Raising a lower bound a few Pauli strings at a time: one Si–H σ bond and one empty orbital of the cation [SiH3]O[SH2+] with its Si–O bond stretched to 2.45 Å

The cation H₅OSSi⁺ (SMILES [SiH3]O[SH2+]), with its Si–O bond stretched from 1.75 to 2.45 Å. Bond lengths in Å: Si–H5 1.45. We keep 2 electrons in 3 localized RHF/def2-SVP orbitals, and freeze the other 40. Filled in the mean field: 1 = σ(Si–H5). Empty: 2 = p(Si), 3 = σ*(Si–H5).

Let a_p and b_p remove an up and a down electron from orbital p, and E_pq = a_p†a_q + b_p†b_q. Then H = Σ h_pq E_pq + ½ Σ (pq|rs) (E_pq E_rs − δ_qr E_ps) is defined by these rounded integrals, with h_pq = h_qp and (pq|rs) = (qp|rs) = (rs|pq). Any others are set to zero. That can drop small repulsion integrals, apart from their mean field, which we add to h. With that and the rounding, this H is only a model of the active space. Energies are in millihartree.
h11 = −1380, h22 = −722, h33 = −687, h13 = 77, h23 = −13
(11|11) = 599, (11|22) = 324, (11|33) = 506, (22|22) = 372, (22|33) = 321, (33|33) = 477
(12|12) = 24, (13|13) = 117, (23|23) = 23
(11|13) = −77, (11|23) = 4, (22|12) = 4, (22|13) = 42, (22|23) = 5, (33|12) = 3, (33|13) = −73, (33|23) = 3
(12|13) = 2, (12|23) = 20, (13|23) = 3

Number the spin orbitals so that c_p = a_p and c_(p+3) = b_p. The Jordan–Wigner transformation gives each a qubit, with c_j = Z_1⋯Z_(j−1)(X_j + iY_j)/2, so that its occupation is (1 − Z_j)/2. Then H is the average of this sum and its image under the exchange of up and down, j ↔ j + 3:
−1358 + 321 Z1 − 85.5 Z2 − 308.5 Z3 + 3.5 Y1Y2 + 3.5 X1X2 − 6 Y2Y3 − 6 X2X3 + 150 Z1Z2 + 194.5 Z1Z3 + 149.75 Z1Z4 + 162 Z1Z5 + 253 Z1Z6 − 11 Y1Y3 − 11 X1X3 + 149 Z2Z3 + 93 Z2Z5 + 160.5 Z2Z6 + 119.25 Z3Z6 + 34 Y1Z2Y3 + 34 X1Z2X3 − Z1Y2Y3 − Z1X2X3 − 2 Z1Y5Y6 − 2 Z1X5X6 − 2 Y1Y2Z5 − 1.5 Y1Y2Z6 − 2 X1X2Z5 − 1.5 X1X2Z6 − 2.5 Y2Y3Z5 − 2.5 X2X3Z5 − 1.5 Y2Y3Z6 − 1.5 X2X3Z6 + 38.5 Y1Z2Y3Z4 + 38.5 X1Z2X3Z4 + 6 Y1Y2Y4Y5 + 12 Y1Y2X4X5 + 10 Y1Y2Y5Y6 + 10 Y1Y2X5X6 − 21 Y1Z2Y3Z5 + 36.5 Y1Z2Y3Z6 + 6 X1X2X4X5 + 10 X1X2Y5Y6 + 10 X1X2X5X6 − 21 X1Z2X3Z5 + 36.5 X1Z2X3Z6 + 5.75 Y2Y3Y5Y6 + 11.5 Y2Y3X5X6 + 5.75 X2X3X5X6 + Y1Z2Y3Y4Y5 + X1Z2X3Y4Y5 + Y1Z2Y3X4X5 + 1.5 Y1Z2Y3Y5Y6 + 1.5 Y1Z2Y3X5X6 + X1Z2X3X4X5 + 1.5 X1Z2X3Y5Y6 + 1.5 X1Z2X3X5X6 + 29.25 Y1Z2Y3Y4Z5Y6 + 58.5 Y1Z2Y3X4Z5X6 + 29.25 X1Z2X3X4Z5X6

E₀ is the lowest energy of this finite-basis H for N↑ = 1 up and N↓ = 1 down electrons. ⟨H⟩ is linear in the moments, the expectation values of Pauli strings. As H is real, we can take the state to be real. Then strings with an odd number of Y's have moment zero, and so do those that change N↑ by an odd number. We also average the state over the exchange, so that images have the same moment. Minimizing ⟨H⟩ over all values of the moments that meet a chosen set of necessary conditions is a semidefinite program, and gives a lower bound (the moment or sum-of-squares hierarchy, or bootstrap).

The conditions that we impose are:
- Box bounds: every moment is within ±1.
- The square O†O has ⟨O†O⟩ ≥ 0 for every real combination O of the operators in a chosen basis, so that their moment matrix ⟨A†B⟩ is positive semidefinite. The basis can hold 1 and any string that is quadratic in the fermions: a single Z, or X or Y on each of two qubits with Z's between them, times i if it has one Y. The matrix has two blocks: mixed, for those that change N↑ by one, and same-spin, for the others. A moment enters the program when it first appears in H or in a condition, so a larger basis can bring new unknowns. So we test a candidate on the known part of its matrix, leaving out the operators whose products with it are new moments.
- Sum rules: ⟨(2N↑ − 2)P⟩ = ⟨(2N↓ − 2)P⟩ = 0 for every operator P that the basis can hold, where 2N↑ = 3 − Z1 − Z2 − Z3 and 2N↓ = 3 − Z4 − Z5 − Z6.

This H is small enough to diagonalize, so we do that first. To make a trial state, we take the main kets of the exact lowest state, and optimize and round their amplitudes. This trial state, which we don't normalize, gives an upper bound. Its kets give the qubits in order, with Z = 1 on 0 and Z = −1 on 1.
ψ = 100|100100⟩ − 9|001001⟩ − 2|010010⟩
Its energy is U ≈ −2172.168, and its correlation energy, counted from its first ket, is 11.2. By the gap we mean U minus the lower bound, and by a gain or loss a rise or fall of the lower bound. We also use E₀ to judge our progress and decide when to stop.

We start with these operators in the basis:
Block same-spin: 1, Z1, Z2, Z3, Z4, Z5, Z6
The bound is then −2641.

At each step we look for single operators or small groups that would rule out the current minimizer, and shortlist them, mainly by cheap estimates that use ψ. We try each candidate by solving again, and keep the one that raises the bound most per operator. Those that we show or work through are picked afterwards: the winner, and a sample that favours large gains and violations. Choices are made before rounding, and ties or very near ties are broken arbitrarily. Gains, losses and computed bounds follow from the rounded gaps, so a very small gain or loss shows as zero. Moments, matrix entries, weights and other diagnostics are each rounded from unrounded values, so they can disagree in the last digits, or show as zero when small. Numbers are computed in floating point unless they are called proved. Proved bounds are rounded outwards, and the windows between them come from the printed numbers, as do percentages. By the minimizer we mean the optimal moments, taken near their analytic centre if they aren't unique.

In tables, O combines the new operators, and perhaps some already in the basis, so that its square has a negative average at the minimizer.

Steps 1 to 5, showing only what we keep:
step | gap | add | O | ⟨O†O⟩ | in ψ | gain
1 | 469 | Y1Z2Y3 | Y1Z2Y3 + Z4 + 1 | −3.0 | 1.0 | 171
2 | 297.5 | X4Z5X6 | Z1 + X4Z5X6 + 0.6 Y1Z2Y3 + 0.7 | −1.9 | 1.3 | 66.7
3 | 230.8 | iY1Z2X3 | Y1Z2Y3 − 0.7 iY1Z2X3 + 0.7 X4Z5X6 | −0.82 | 0.35 | 53.6
4 | 177.2 | X1Z2X3 | X1Z2X3 − 0.7 iY1Z2X3 + 0.7 X4Z5X6 | −0.80 | 0.35 | 27.4
5 | 149.8 | Y4Z5Y6 | Y1Z2Y3 − 0.7 iY1Z2X3 + 0.7 Y4Z5Y6 | −0.80 | 0.35 | 24.1

The dual solution is a certificate: it writes ⟨H⟩ as the bound plus nonnegative terms, such as weighted squares. A term's slack is its value in ψ, so the slacks add up to the gap and show where the bound, or ψ, falls short. In a tight certificate, an operator's square can therefore have a large weight only if the operator nearly annihilates ψ. A certificate's split into squares isn't unique, so squares that we quote in different places can come from different splits.

Step 6. The gap is 125.7. We try 23 candidates, and show 12.
Terms with most slack, taking at most one from each block: 12(1 + ⟨Y2Y3X5X6⟩) has 12; 12(1 + ⟨Y1Y2X4X5⟩) has 12.
(a) The minimizer has ⟨Y2Y3X5X6⟩ = −1 (0.00 in ψ; coefficient 11.5 in ⟨H⟩, counting every term with this moment), ⟨Y2Y3⟩ = 1 (0.00 in ψ; coefficient −6 in ⟨H⟩) and ⟨X2X3⟩ = 1 (0.00 in ψ; coefficient −6 in ⟨H⟩). For O = iY2Z3Z4Z5X6 + iX3Z4Y5 − X3Z4Z5X6,
⟨O†O⟩ = 3 + 2⟨Y2Y3X5X6⟩ − 2⟨Y2Y3⟩ − 2⟨X2X3⟩ = 3.00 − 2.00 − 2.00 − 2.00 = −3.00, against 3.0 in ψ.
Adding iY2Z3Z4Z5X6, iX3Z4Y5 and X3Z4Z5X6 would constrain ⟨Y2Y3X5X6⟩, ⟨Y2Y3⟩ and ⟨X2X3⟩, whose box-bound terms have slack 12 + 4 + 4 = 20. They gain 14.4.
(b) The minimizer has ⟨Z1Y5Y6⟩ = 1 (0.00 in ψ; coefficient −2 in ⟨H⟩) and ⟨Z1⟩ = −0.98. For O = Z1 − Y5Y6 + 1,
⟨O†O⟩ = 3 − 2⟨Z1Y5Y6⟩ + 2⟨Z1⟩ − 2⟨Y2Y3⟩ = 3.00 − 2.00 − 1.96 − 2.00 = −2.96, against 1.0 in ψ.
Adding Y5Y6 would constrain ⟨Y2Y3⟩, ⟨Z1Y2Y3⟩, ⟨Y1Z2Y3Y5Y6⟩, ⟨X1Z2X3Y5Y6⟩ and 4 more, whose box-bound terms have slack 4 + 4 + 2 + 2 + 2 = 14. It gains 25.2.
Gains from other candidates: iY1X2 → 21.8; Y1Y2 → 24.3; iX1Y2 → 21.8; Y2Y3 → 25.2; X2X3 → 25.2; X2X3 and Y5Y6 → 29.3; iX2Y3 → 21.3; Y4Y5 → 25.0; X4X5 → 25.1; X5X6 → 25.2.
We keep Y5Y6.

Step 7. The gap is 100.5. We try 25 candidates, and show 8.
(a) The minimizer has ⟨Y2Y3Y5Y6⟩ = −1 (0.00 in ψ; coefficient 5.75 in ⟨H⟩), ⟨Y2Y3X5X6⟩ = −1 (0.00 in ψ; coefficient 11.5 in ⟨H⟩), ⟨Y1Y2Y5Y6⟩ = −1 (0.00 in ψ; coefficient 10 in ⟨H⟩), ⟨Y1Y3⟩ = 0.00, ⟨Z2Z3⟩ = 0.98 and ⟨Y1Y2X5X6⟩ = −1. For O = Y2Y3 + X2X3 + 0.8 Y4Y5 + 0.8 Y5Y6,
⟨O†O⟩ = 3.28 − 2⟨Z2Z3⟩ + 1.6⟨Y1Y2Y5Y6⟩ + 1.6⟨Y2Y3Y5Y6⟩ + 1.6⟨Y1Y2X5X6⟩ + 1.6⟨Y2Y3X5X6⟩ + 1.28⟨Y1Y3⟩ = 3.28 (diagonal) − 8.36 (cross terms) = −5.08, against 1.3 in ψ.
Adding Y2Y3, X2X3 and Y4Y5 would constrain ⟨Y2Y3X5X6⟩, ⟨Y1Y2Y5Y6⟩, ⟨Y1Y2X5X6⟩, ⟨Y2Y3Y5Y6⟩ and 8 more, whose box-bound terms have slack 12 + 10 + 10 + 6 + 8 = 46. They gain 38.0, and separately they gain 0.1, 4.1 and 3.9.
(b) The minimizer has ⟨X2X3Z5⟩ = 1 (0.00 in ψ; coefficient −2.5 in ⟨H⟩) and ⟨X2X3Z6⟩ = −1 (0.00 in ψ; coefficient −1.5 in ⟨H⟩). For O = X2X3 − Z5 + Z6,
⟨O†O⟩ = 3 − 2⟨X2X3Z5⟩ + 2⟨X2X3Z6⟩ − 2⟨Z2Z3⟩ = 3.00 − 2.00 − 2.00 − 1.96 = −2.96, against 1.0 in ψ.
Adding X2X3 would constrain ⟨Y2Y3X5X6⟩, ⟨Y1Z2Y3X5X6⟩, ⟨X1Z2X3X5X6⟩, ⟨X2X3Z5⟩ and ⟨X2X3Z6⟩, whose box-bound terms have slack 12 + 2 + 2 + 1 + 0 = 17. It gains 4.1.
Gains from other candidates: Y1Y2 → 3.9; X1X2 → 4.2; Y2Y3, X2X3 and X5X6 → 27.5; X5X6 → 4.7; iX5Y6 → 0.7; X2Z3Z4X5, iX2Z3Z4Y5 and Y3Z4Z5Y6 → 10.3.
We keep Y2Y3, X2X3 and Y4Y5. To see why Y2Y3 and X2X3 go together, note that Y2Y3|100100⟩ = −X2X3|100100⟩. So this ket of ψ is annihilated by Y2Y3 + X2X3. Its square averages to 0.034 in ψ, against 1.0 for Y2Y3 alone. The new certificate has Y2Y3 in the square of X2X3 + 0.94 Y2Y3 + 0.25 Y4Z5Y6 − 0.25 iY1Z2X3 + …, with weight 28.

Step 8. The gap is 62.5. We try 22 candidates, and show 7.
The off-diagonal moments that lower the minimizer's energy most, relative to ψ, are ⟨Y1Y2X4X5⟩ = −1 (−0.04 in ψ; coefficient 12 in ⟨H⟩), ⟨Y2Y3X5X6⟩ = −0.99 (0.00 in ψ; coefficient 11.5 in ⟨H⟩), ⟨X1X2Y5Y6⟩ = −1 (0.00 in ψ; coefficient 10 in ⟨H⟩) and ⟨X1X2X5X6⟩ = −1 (0.00 in ψ; coefficient 10 in ⟨H⟩).
The minimizer has ⟨Y2Y3Y5Y6⟩ = 0.94 (0.00 in ψ; coefficient 5.75 in ⟨H⟩), ⟨Y1Y2Y5Y6⟩ = −0.34 (0.00 in ψ; coefficient 10 in ⟨H⟩), ⟨Z1⟩ = −0.98 and ⟨Y1Y3⟩ = 0.00. For O = Y4Y5 + 0.9 Y2Y3 + 0.9 iX4Y5 − 0.8 Y5Y6,
⟨O†O⟩ = 3.26 + 1.8⟨Y1Y2Y5Y6⟩ + 1.8⟨Z1⟩ − 1.6⟨Y1Y3⟩ − 1.44⟨Y2Y3Y5Y6⟩ = 3.26 − 0.61 − 1.76 + 0.00 − 1.35 = −0.46, against 1.5 in ψ.
Adding iX4Y5 would bring in the new moment ⟨Y1Z2X3X4Y5⟩. It gains 1.6.
Other candidates:
add | O | ⟨O†O⟩ | in ψ | gain
iY1X2, Y1Y2 | Y1Y2 − 0.7 iY1X2 + 0.7 Y4Y5 | −0.82 | 0.53 | 6.4
X1X2 | X1X2 + 0.6 Y4Z5Y6 − 0.6 Z5 + 0.6 Y5Y6 | −1.5 | 2.1 | 13.1
X4X5 | Y2Y3 + X2X3 + X4X5 | −3.0 | 1.0 | 21.7
X5X6 | Y2Y3 + X2X3 + X5X6 | −2.9 | 1.0 | 11.6
iY1Z2Z3Z4X5, Y1Z2Z3Z4Y5, iX3Y4 | iY1Z2Z3Z4X5 − 0.7 Y1Z2Z3Z4Y5 + 0.7 iX3Y4 | −0.82 | 0.58 | 0.9
X1Z2Z3Z4X5, iX1Z2Z3Z4Y5, iY2Z3Z4Z5X6 | iX1Z2Z3Z4Y5 + 0.7 X1Z2Z3Z4X5 + 0.7 iY2Z3Z4Z5X6 | −0.82 | 0.58 | 9.6
We keep X4X5. The new certificate has X4X5 in the square of Y2Y3 + X2X3 + 0.71 X4Z5X6 + 0.17 X4X5 + …, with weight 30, and its cross terms with X4X5 supply all of the coefficient 10 of ⟨X1X2X5X6⟩ in ⟨H⟩.

Step 9. The gap is 40.8. We try 23 candidates, and show 9.
Terms with most slack: 12(1 + ⟨Y1Y2X4X5⟩) has 12; the square of X2X3 − 0.99 Z4 − 0.97 Z1 − 1.39 + … with weight 12 has 7; 5.8(1 + ⟨X2X3X5X6⟩) has 6.
(a) The minimizer has ⟨X2X3X5X6⟩ = −1 (0.00 in ψ; coefficient 5.75 in ⟨H⟩), ⟨Y2Y3X5X6⟩ = −0.99 (0.00 in ψ; coefficient 11.5 in ⟨H⟩) and ⟨Z2Z3⟩ = 0.97. For O = Y2Y3 + X2X3 + X5X6,
⟨O†O⟩ = 3 − 2⟨Z2Z3⟩ + 2⟨Y2Y3X5X6⟩ + 2⟨X2X3X5X6⟩ = 3.00 − 1.94 − 1.98 − 2.00 = −2.92, against 1.0 in ψ.
Adding X5X6 would constrain ⟨X2X3X5X6⟩, whose box-bound term has slack 5.8. It gains 11.5.
(b) The minimizer has ⟨Y1Y2X4X5⟩ = −1 (−0.04 in ψ; coefficient 12 in ⟨H⟩) and ⟨Z2⟩ = 1.00. For O = X1X2 + 0.7 iX1Y2 + 0.7 Y4Y5,
⟨O†O⟩ = 1.98 − 1.4⟨Z2⟩ + 1.4⟨Y1Y2X4X5⟩ = 1.98 − 1.40 − 1.40 = −0.82, against 0.53 in ψ.
Adding X1X2 and iX1Y2 would constrain ⟨Y1Y2X4X5⟩ and ⟨X1X2X4X5⟩, whose box-bound terms have slack 11.5 + 5.8 = 17.3. They gain 18.5, and separately they gain 3.9 and 0.0.
Gains from other candidates: iY1X2 and Y1Y2 → 18.5; iY1X2, Y1Y2 and X1X2 → 24.2; iY1X2 and X1X2 → 16.7; X1X2 → 3.9; iX2Y3 → 5.0; iY5X6 → 4.5; iY1Z2Z3Z4X5, Y1Z2Z3Z4Y5 and iX2Z3Y4 → 11.2.
We keep X5X6.

Step 10. The gap is 29.27. We try 23 candidates, and show 12.
Terms with most slack: 12(1 + ⟨Y1Y2X4X5⟩) has 12; 6.0(1 + ⟨Y1Y2Y4Y5⟩) has 6.
(a) The minimizer has ⟨Y1Y2X4X5⟩ = −1 (−0.04 in ψ; coefficient 12 in ⟨H⟩) and ⟨Z1⟩ = −0.97. For O = X1X2 − 0.7 iY1X2 + 0.7 Y4Y5,
⟨O†O⟩ = 1.98 + 1.4⟨Z1⟩ + 1.4⟨Y1Y2X4X5⟩ = 1.98 − 1.36 − 1.40 = −0.78, against 0.55 in ψ.
Adding iY1X2 and X1X2 would constrain ⟨Y1Y2X4X5⟩ and ⟨X1X2X4X5⟩, whose box-bound terms have slack 11.5 + 5.8 = 17.3. They gain 18.03, and separately they gain 0.02 and 4.01.
(b) The minimizer has ⟨Y1Y2Y4Y5⟩ = −1 (−0.04 in ψ; coefficient 6 in ⟨H⟩) and ⟨Z2⟩ = 1.00. For O = Y1Y2 − 0.7 iY1X2 + 0.7 Y4Y5,
⟨O†O⟩ = 1.98 − 1.4⟨Z2⟩ + 1.4⟨Y1Y2Y4Y5⟩ = 1.98 − 1.40 − 1.40 = −0.82, against 0.53 in ψ.
Adding iY1X2 and Y1Y2 would constrain ⟨Y1Y2X4X5⟩ and ⟨Y1Y2Y4Y5⟩, whose box-bound terms have slack 11.5 + 5.8 = 17.3. They gain 21.08, and separately they gain 0.02 and 4.01.
Gains from other candidates: iY1X2, Y1Y2 and X1X2 → 26.44; Y1Y2 → 4.01; Y1Y2, X1X2 and iX1Y2 → 26.44; Y1Y2, X1X2 and iY4X5 → 26.30; Y1Y2 and iX1Y2 → 18.03; Y1Y2, iY4X5 and iX4Y5 → 21.29; X1X2 and iX1Y2 → 21.08; X1X2, iY4X5 and iX4Y5 → 21.29; iX4Y5 → 4.01; iY1Z2Z3Z4X5, Y2Z3Y4 and iX2Z3Y4 → 11.13.
We keep iY1X2 and Y1Y2. Note that iY1X2|100100⟩ = Y1Y2|100100⟩. So this ket of ψ is annihilated by iY1X2 − Y1Y2. Its square averages to 0.002 in ψ, against 1.0 for iY1X2 alone. The new certificate has iY1X2 in the square of Y1Y2 − iY1X2 + 0.1 Y2Y3 + 0.1 X2X3 + …, with weight 88.

Step 11. The gap is 8.19. We try 22 candidates, and show 8.
Terms with most slack: 6.0(1 + ⟨X1X2X4X5⟩) has 5.8; the square of Z4 + 0.99 Z1 − 0.57 iY1Z2X3 + 1.13 + … with weight 23 has 1.2.
(a) The minimizer has ⟨X1X2X4X5⟩ = −1 (−0.04 in ψ; coefficient 6 in ⟨H⟩) and ⟨Z1⟩ = −0.97. For O = X1X2 − 0.7 iY1X2 + 0.7 X4X5,
⟨O†O⟩ = 1.98 + 1.4⟨Z1⟩ + 1.4⟨X1X2X4X5⟩ = 1.98 − 1.36 − 1.40 = −0.78, against 0.55 in ψ.
Adding X1X2 would constrain ⟨X1X2X4X5⟩, whose box-bound term has slack 5.8. It gains 5.36.
(b) The minimizer has ⟨Z2⟩ = 0.99. For O = X1Z2Z3Z4X5 + 0.7 iX1Z2Z3Z4Y5 − 0.7 Y2Z3Y4,
⟨O†O⟩ = 1.98 − 1.4⟨Z2⟩ + 1.4⟨X1X2X4X5⟩ = 1.98 − 1.39 − 1.40 = −0.81, against 0.53 in ψ.
Adding X1Z2Z3Z4X5, iX1Z2Z3Z4Y5 and Y2Z3Y4 would constrain ⟨X1X2X4X5⟩, whose box-bound term has slack 5.8. They gain 5.29.
Gains from other candidates: iX4Y5 → 0.26; iY1Z2Z3Z4X5, X1Z2Z3Z4X5 and Y2Z3Y4 → 4.57; X1Z2Z3X4, iX1Z2Z3Y4 and iY2Z3Z4X5 → 4.57; iX1Z2Z3Y4, iY2Z3Z4X5 and Y2Z3Z4Y5 → 5.29; iX1Z2Z3Y4, iY2Z3Z4X5 and X2Z3Z4X5 → 5.29; X1Z2Z3Z4X5, iY2Z3X4 and Y2Z3Y4 → 4.57.
We keep X1X2. The new certificate has X1X2 in the square of iY1X2 − 0.72 Y1Y2 − 0.3 X4X5 − 0.29 X1X2 + …, with weight 35, and its cross terms with X1X2 supply all of the coefficient 6 of ⟨X1X2X4X5⟩ in ⟨H⟩.

If a square averages to −v at the minimizer, forcing it up to zero should raise the bound by about kv²/2, where k is its stiffness. A new operator often gains more than that, since it allows other squares too. One extra solve gives the stiffness of every square: 1/k = gᵀ(∇²Φ)⁻¹g, where g is the gradient of that average with respect to the independent moments, and Φ = −μ Σ log det is the interior-point solver's barrier, summed over the blocks and scalar inequalities, at the central path's point with μ = gap/200. These estimates can be a poor guide, so we leave them out at steps where box bounds account for much of the gap, and out of a step's table, or its set of worked examples, if that has an estimate far above the gap.

Step 12. The gap is 2.829. We try 12 candidates, and show 9.
(a) The minimizer has ⟨X1Z2X3X4Z5X6⟩ = −0.221 (−0.18 in ψ; coefficient 29.25 in ⟨H⟩), ⟨Z3⟩ = 0.9783, ⟨Z1Z3⟩ = −0.991 and ⟨Y1Z2Y3X4Z5X6⟩ = −0.205. For O = X1Z2X3 + iX1Z2Y3 + 0.7 X4Z5X6 − 0.44 Y4Z5Y6,
⟨O†O⟩ = 2.6836 − 2⟨Z3⟩ + 1.4⟨X1Z2X3X4Z5X6⟩ − 0.88⟨Y1Z2Y3X4Z5X6⟩ + 0.616⟨Z1Z3⟩ = 2.6836 − 1.9566 − 0.3094 + 0.1804 − 0.6105 = −0.0125, against 0.0074 in ψ.
Adding iX1Z2Y3 would give the enlarged matrix the lowest eigenvalue −0.0063, whose eigenvector's square has stiffness 10000, which suggests a gain of 0.20. It gains 0.300.
(b) For O = X4Z5X6 + iX4Z5Y6 + 0.2 X1Z2X3,
⟨O†O⟩ = 2.04 − 2⟨Z3⟩ + 0.4⟨X1Z2X3X4Z5X6⟩ = 2.0400 − 1.9566 − 0.0884 = −0.0050, against 0.00073 in ψ.
Adding iX4Z5Y6 would bring in the new moments ⟨X1Z2Y3Y4X5⟩ and ⟨X1Z2Y3Y4Z5X6⟩, and give eigenvalue −0.0062 and stiffness 11000, so we expect 0.21. It gains 0.299.
Gains from other candidates: iX1Y2 → 0.210; iY2X3 → 0.001; iX2Y3 → 0.001; iX4Y5 → 0.209; iY5X6 → 0.001; iX5Y6 → 0.001; X1Z2Z3Z4X5, iX1Z2Z3Z4Y5 and Y2Z3Y4 → 0.058.
We keep iX1Z2Y3. Note that iX1Z2Y3|100100⟩ = −X1Z2X3|100100⟩. So this ket of ψ is annihilated by iX1Z2Y3 + X1Z2X3. Its square averages to 0.032 in ψ, against 1.0 for iX1Z2Y3 alone. The new certificate has iX1Z2Y3 in the square of X1Z2X3 + 0.99 iX1Z2Y3 + 0.24 iY1Z2X3 − 0.23 Y1Z2Y3 + …, with weight 180.

Step 13. The gap is 2.529. We try 10 candidates.
Terms with most slack: the square of Z1 + Z4 + 0.41 Z3 + 1.14 + … with weight 22 has 1.2.
Off the diagonal, the energy is lowered most by ⟨Y1Z2Y3X4Z5X6⟩ = −0.208 (−0.178 in ψ; coefficient 58.5 in ⟨H⟩), ⟨Y1Z2Y3Y4Z5Y6⟩ = −0.208 (−0.178 in ψ; coefficient 29.25 in ⟨H⟩), ⟨X1Z2X3X4Z5X6⟩ = −0.208 (−0.178 in ψ; coefficient 29.25 in ⟨H⟩) and ⟨Y1Y2X4X5⟩ = −0.10 (−0.04 in ψ; coefficient 12 in ⟨H⟩).
As a check, we then solve for each operator not yet in block same-spin, with these gains: iX1Y2 → 0.214; iY2X3 → 0.001; iX2Y3 → 0.001; iY4X5 → 0.000; iY4Z5X6 → 0.000; iX4Y5 → 0.214; iX4Z5Y6 → 0.000; iY5X6 → 0.001; iX5Y6 → 0.001.
The best of these is also the best of our candidates. We keep iX1Y2. Note that iX1Y2|100100⟩ = −X1X2|100100⟩. So this ket of ψ is annihilated by iX1Y2 + X1X2. Its square averages to 0.002 in ψ, against 1.0 for iX1Y2 alone. The new certificate has iX1Y2 in the square of X1X2 + iX1Y2 + 0.56 iY1X2 − 0.56 Y1Y2 + …, with weight 125.

Step 14. The gap is 2.315. We try 4 candidates.
Gains from some candidates: iY2X3 → 0.001; iX2Y3 → 0.001; iY5X6 → 0.001; iX5Y6 → 0.001.
A larger group can help where its members can't. So when progress is slow, we may also add many of a block's operators at once, and repeatedly drop those that the certificate needs least. Of the groups along the way that are small enough for one step (never over 14) and keep over 15% of the gain that the pruning starts with, we take the one that gains most per operator. Blocks that lack fewer than four operators are left out. A dash means that the operators added gain too little to be worth pruning, or that pruning left no such group.
block | missing operators | gain from all | group left by pruning | its gain | per operator
same-spin | 8 | 0.055 | iX2Y3, iY5X6 | 0.047 | 0.024
mixed | 36 | 2.291 | iY1Z2Z3Z4Z5X6, Y1Z2Z3Z4Z5Y6, iX1Z2Z3Y4, X1Z2Z3Z4Z5X6, iY2Z3Z4X5, Y2Z3Z4Y5, X2Z3Z4X5, iX3Y4 | 1.955 | 0.244
We keep iY1Z2Z3Z4Z5X6, Y1Z2Z3Z4Z5Y6, iX1Z2Z3Y4, X1Z2Z3Z4Z5X6, iY2Z3Z4X5, Y2Z3Z4Y5, X2Z3Z4X5 and iX3Y4.

Step 15. The gap is 0.360. We try 29 candidates, and show 10.
Terms with most slack: the square of Y1Y2 − iY1X2 − 0.43 Z1 + 0.39 Y2Y3 + … with weight 22 has 0.30.
add | lowest eigenvector of the enlarged matrix | eigenvalue −v | eigenvector's square in ψ | k | kv²/2 | gain
iX2Y3 | 0.6 iX2Y3 − 0.5 Y2Y3 + 0.5 X2X3 − 0.3 Y5Y6 + … | −0.48 | 0.48 | 0.012 | 0.001 | 0.001
iY5X6 | 0.6 iY5X6 + 0.5 X5X6 − 0.5 Y5Y6 − 0.3 Y2Y3 + … | −0.48 | 0.48 | 0.012 | 0.001 | 0.003
iX5Y6 | 0.6 iX5Y6 − 0.5 Y5Y6 + 0.5 X5X6 − 0.3 Y2Y3 + … | −0.48 | 0.48 | 0.012 | 0.001 | 0.001
iY1Z2Z3X4 | 0.8 iY1Z2Z3Z4Z5X6 − 0.6 Y1Z2Z3Z4Z5Y6 − 0.2 X1Z2Z3Z4Z5X6 + 0.09 iY1Z2Z3X4 + … | −0.000052 | 0.00010 | 3300000 | 0.004 | 0.005
iX1Z2Z3Z4Y5, iY2Z3X4 | 0.8 iY2Z3Z4X5 + 0.4 X2Z3Z4X5 − 0.4 Y2Z3Z4Y5 + 0.04 iX1Z2Z3Y4 + … | −0.000077 | 0.00012 | 1400000 | 0.004 | 0.009
Y2Z3Y4 | 0.8 iY2Z3Z4X5 − 0.4 Y2Z3Z4Y5 + 0.4 X2Z3Z4X5 + 0.006 Y2Z3Y4 + … | −0.000037 | 0.000080 | 4600000 | 0.003 | 0.006
iX2Z3Y4 | 0.6 iY1Z2Z3Z4Z5X6 − 0.5 Y1Z2Z3Z4Z5Y6 + 0.5 iY2Z3Z4X5 + 0.012 iX2Z3Y4 + … | −0.00014 | 0.00021 | 690000 | 0.007 | 0.015
iX2Z3Z4Y5, iY3Z4Z5X6 | 0.8 iX2Z3Z4Y5 + 0.5 iY3Z4Z5X6 − 0.3 Y2Z3Z4Y5 + 0.3 X2Z3Z4X5 + … | −0.37 | 0.24 | 0.032 | 0.002 | 0.000
X3X4 | 0.8 iY2Z3Z4X5 + 0.4 X2Z3Z4X5 − 0.4 Y2Z3Z4Y5 + 0.08 X3X4 + … | −0.000017 | 0.000044 | 140000 | <0.001 | 0.000
iX3Z4Z5Y6 | 0.8 iY2Z3Z4X5 + 0.5 iX3Z4Z5Y6 − 0.3 Y2Z3Z4Y5 + 0.3 X2Z3Z4X5 + … | −0.37 | 0.24 | 0.032 | 0.002 | 0.000
We keep iX2Z3Y4. The new certificate has iX2Z3Y4 in the square of iY1Z2Z3Z4Z5X6 + 0.95 iY2Z3Z4X5 − 0.8 Y1Z2Z3Z4Z5Y6 + 0.012 iX2Z3Y4 + …, with weight 72, and its cross terms with iX2Z3Y4 supply −1.6 of the coefficient −2 of ⟨X1X2Z5⟩ in ⟨H⟩.

Step 16. The gap is 0.345. We try 46 candidates, and show 4.
Gains from some candidates: iX2Y3 → 0.002; iY5X6 → 0.004; iX5Y6 → 0.002; iY1Z2Z3X4 → 0.006.
We again try pruning whole blocks.
block | missing operators | gain from all | group left by pruning | its gain | per operator
same-spin | 8 | 0.119 | iY2X3, iX5Y6 | 0.109 | 0.055
mixed | 27 | 0.321 | iY1Z2Z3X4, iX2Z3Z4Y5, Y3Y4, iY3Z4Z5X6, X3X4, X3Z4Z5X6, iX3Z4Z5Y6 | 0.311 | 0.044
We keep iY2X3 and iX5Y6.

Step 17. The gap is 0.236. We try 26 candidates, and show 8.
add | eigenvector | −v | in ψ | k | kv²/2 | gain
iY4X5 | 0.5 X2X3 − 0.5 iY4X5 + 0.5 Y4Y5 + 0.5 iY2X3 + … | −0.00045 | 0.0021 | 27000 | 0.003 | 0.007
iX4Y5 | 0.5 iX4Y5 + 0.5 X2X3 + 0.5 X4X5 + 0.5 iY2X3 + … | −0.00082 | 0.0019 | 14000 | 0.005 | 0.009
iY5X6 | 0.5 X5X6 + 0.5 iY5X6 + 0.4 iX1Y2 + 0.4 X1X2 + … | −0.00093 | 0.0012 | 14000 | 0.006 | 0.010
iY1Z2Z3X4, Y1Z2Z3Y4, X3Z4Z5X6 | 0.7 Y1Z2Z3Y4 − 0.4 iY1Z2Z3Z4Z5X6 + 0.4 iX1Z2Z3Y4 + 0.3 iY1Z2Z3X4 + … | −0.00057 | 0.00015 | 49000 | 0.008 | 0.018
Y1Z2Z3Y4, iY3Z4Z5X6, X3Z4Z5X6 | 0.5 iY1Z2Z3Z4Z5X6 − 0.5 Y1Z2Z3Y4 − 0.4 iX1Z2Z3Y4 − 0.4 Y1Z2Z3Z4Z5Y6 + … | −0.00043 | 0.00012 | 53000 | 0.005 | 0.019
Y1Z2Z3Y4, X3Z4Z5X6, iX3Z4Z5Y6 | 0.5 X3Z4Z5X6 + 0.5 X2Z3Z4X5 + 0.5 iY2Z3Z4X5 + 0.5 iX3Z4Z5Y6 + … | −0.0088 | 0.00004 | 7700 | 0.30 | 0.111
X1Z2Z3X4, Y3Z4Z5Y6, iX3Z4Z5Y6 | 0.5 Y3Z4Z5Y6 + 0.5 Y2Z3Z4Y5 − 0.5 iY2Z3Z4X5 − 0.5 iX3Z4Z5Y6 + … | −0.0088 | 0.00004 | 7700 | 0.30 | 0.096
Y2Z3Y4 | 0.7 iY2Z3Z4X5 + 0.5 X2Z3Z4X5 + 0.3 iX2Z3Y4 − 0.3 Y2Z3Y4 + … | −0.00022 | 0.00015 | 34000 | 0.001 | 0.002
We keep Y1Z2Z3Y4, X3Z4Z5X6 and iX3Z4Z5Y6. Note that Y1Z2Z3Y4|100100⟩ = −iX1Z2Z3Y4|100100⟩. So this ket of ψ is annihilated by Y1Z2Z3Y4 + iX1Z2Z3Y4. Its square averages to 0.034 in ψ, against 1.0 for Y1Z2Z3Y4 alone. The new certificate has Y1Z2Z3Y4 in the square of iY1Z2Z3Z4Z5X6 − 0.84 Y1Z2Z3Z4Z5Y6 − 0.3 Y1Z2Z3Y4 − 0.29 iX1Z2Z3Y4 + 0.21 X2Z3Z4X5 + …, with weight 83, and its cross terms with Y1Z2Z3Y4 supply 11 of the coefficient 12 of ⟨Y1Y2X4X5⟩ in ⟨H⟩.

With 30 operators added, the bound is −2172.293 and the gap is 0.125. We stop here to keep the program small.

Gains from completing one block: same-spin → 0.090; mixed → 0.101.
Putting every allowed operator into the basis would leave a gap of 0.024.

To see which of the first 16 choices still matter, we take each out of the final basis in turn:
operators | gain when added | loss if removed now
Y1Z2Y3 | 171 | 24.72
X4Z5X6 | 66.7 | 24.57
iY1Z2X3 | 53.6 | 0.146
X1Z2X3 | 27.4 | 24.64
Y4Z5Y6 | 24.1 | 24.57
Y5Y6 | 25.2 | 0.176
Y2Y3, X2X3, Y4Y5 | 38.0 | 11.48
X4X5 | 21.7 | 0.001
X5X6 | 11.5 | 5.76
iY1X2, Y1Y2 | 21.08 | 5.81
X1X2 | 5.36 | 0.130
iX1Z2Y3 | 0.300 | 0.110
iX1Y2 | 0.214 | 0.034
iY1Z2Z3Z4Z5X6, Y1Z2Z3Z4Z5Y6, iX1Z2Z3Y4, X1Z2Z3Z4Z5X6, iY2Z3Z4X5, Y2Z3Z4Y5, X2Z3Z4X5, iX3Y4 | 1.955 | 2.143
iX2Z3Y4 | 0.015 | 0.006
iY2X3, iX5Y6 | 0.109 | 0.204

The sum-of-squares certificate for the conditions that we chose, rounded to rational numbers and verified in exact arithmetic, proves E₀ ≥ −2172.294. These are some of its main squares:
weight | operator | slack
210 | Y1Z2Y3 − 0.99 iY1Z2X3 + 0.31 Z6 − 0.29 Z3 + … | 0.018
199 | iY2Z3Z4X5 − 0.56 Y2Z3Z4Y5 + 0.44 X2Z3Z4X5 − 0.03 Y1Z2Z3Y4 + … | 0.006
100 | iY1Z2Z3Z4Z5X6 − 0.84 Y1Z2Z3Z4Z5Y6 − 0.26 iX1Z2Z3Y4 − 0.25 Y1Z2Z3Y4 + … | 0.011
45 | X1X2 + iX1Y2 + 0.4 X2X3 + 0.39 iY2X3 + … | 0.062
8.3 | Y5Y6 − 0.9 iX5Y6 + 0.72 iY2X3 + 0.49 X2X3 + … | 0.014
3.0 | X3Z4Z5X6 + 0.9 iX3Z4Z5Y6 − 0.64 Y1Z2Z3Y4 − 0.46 iX1Z2Z3Y4 + … | 0.0002

With the trial state, we have proved −2172.294 ≤ E₀ ≤ −2172.168, a window of 0.126, or 1.1% of ψ's correlation energy. Our earlier diagonalization gave E₀ ≈ −2172.192, so the lower bound is off by 0.102 and the upper by 0.024.